The one-dimensional soft-Coulomb model of O⁴⁺

Four electrons on a continuous line repel by w(r) = 1/√(r² + 0.25), in atomic units. A nucleus of charge 8 attracts each with v(x) = −8/√(x² + 0.25). E is the lowest singlet, and E′ the lowest triplet.

Bounds, including those on v, orbital energies and Onsager's cost, are rounded outwards (lower ones down, upper ones up). Gaps and the percentage recovered come from the printed numbers.

Cutting the line at ±6 with Neumann conditions can only lower E, and v ≥ −1.329 outside. With one, two, three or four electrons out there, their repulsion dropped and the rest bounded as below, the energy is at least −29.659 − 1.329 = −30.988, −24.054 − 2 × 1.329 = −26.712, −12.837 − 3 × 1.329 = −16.824 or −4 × 1.329 = −5.316. So a lower bound for |x| < 6 holds on the whole line, up to −30.988.

At the nucleus, v(0) = −16. Inside the cuts, orbitals 1 to 8 have energies of at least −12.837, −8.001, −5.338, −3.760, −2.775, −2.126, −1.702, −1.428. Dropping w gives E ≥ −2 × 12.837 − 2 × 8.001 = −41.676.

Onsager: w is positive definite, so the four electrons with countercharge 2.9 at 0 have energy ≥ 0, self-terms included. In place of their repulsion, v becomes −5.1/√(x² + 0.25), at a cost of ½(4 + 2.9²)w(0) ≤ 12.410. The new levels inside the cuts give E ≥ −2 × 7.796 − 2 × 4.349 − 12.410 = −36.700, recovering 66% of w's effect (about 7.58).

A preliminary trial state gives E ≤ −34.08. Bazley's inequality w ≥ P[P(w + c)⁻¹P]⁻¹P − c holds for any projection P and shift c > 0. If P keeps the orbital products with energy under the cutoff −34.08 + 6c, all others stay at or above −34.08, and a finite matrix gives the bound. Projected singly, the pairs in the orbitals (1,1,2,2), even or odd under exchange, would trade means for harmonic means:
pair | number | ⟨w⟩ | 1/⟨1/(w + 0.02)⟩ − 0.02
(1,1) even | 1 | 1.631 | 1.544
(1,2) odd | 3 | 1.320 − 0.179 ≈ 1.141 | 1.046
(1,2) even | 1 | 1.320 + 0.179 ≈ 1.499 | 1.365
(2,2) even | 1 | 1.244 | 1.027
First order is about −41.676 + 1.631 + 3 × 1.141 + 1.499 + 1.244 ≈ −33.879. The cutoff −33.96 keeps twelve singlets and gives −34.298. The best trial state's main configurations in the first eight orbitals have these uncertified weights.
orbitals | energy | in that matrix's lowest state | in the best trial state (hard-wall orbitals)
(1,1,2,2) | −2 × 12.837 − 2 × 8.001 = −41.676 | 0.9610 | 0.9490
(1,1,2,4) | −2 × 12.837 − 8.001 − 3.760 = −37.435 | 0.0303 | 0.0385
(1,2,2,3) | −12.837 − 2 × 8.001 − 5.338 = −34.177 | 0.0042 | 0.0052
(1,1,3,3) | −2 × 12.837 − 2 × 5.338 = −36.350 | 0.0028 | 0.0038
(1,1,2,6) | −2 × 12.837 − 8.001 − 2.126 = −35.801 | 0.0013 | 0.0017
(1,1,2,8) | −2 × 12.837 − 8.001 − 1.428 = −35.103 | 0.0003 | 0.0005
all others | – | 0.0001 | 0.0013

Rayleigh–Ritz with walls at ±6 gives upper bounds, and gaps are relative to w's effect, 7.58.
c | cutoff | Neumann states | lower | upper | gap | time
0.02 | −33.96 | 12 | −34.30 | −34.08 | 2.9% | 60 ms
0.5 | −31.08 | 31 | −34.180 | −34.086 | 1.2% | 70 ms
1 | −28.08 | 75 | −34.137 | −34.089 | 0.63% | 90 ms
2 | −22.08 | 294 | −34.105 | −34.091 | 0.18% | 0.15 s
3 | −16.08 | 938 | −34.0973 | −34.0923 | 0.066% | 0.56 s
With fewer states, Neumann cuts at ±1 give −35.716 inside but only −38.614 outside, and walls there give −30.500. Neumann cuts at ±2 give −34.161 inside and −33.560 outside, and walls there give −34.028. Altogether −34.0973 ≤ E ≤ −34.0923.

The same method encloses the other state.
state | bound without w (inside the cuts) | main orbitals and weight | lower | upper | minus E
lowest triplet | −39.013 | (1,1,2,3), 91% | −32.4362 | −32.4319 | [1.6561, 1.6654]

Heavier nuclei give:
nuclear charge | E | E′ − E
9 | [−40.1130, −40.1073] | [2.0163, 2.0370]
10 | [−46.2432, −46.2370] | [2.3750, 2.3972]
12 | [−58.7788, −58.7714] | [3.0713, 3.0854]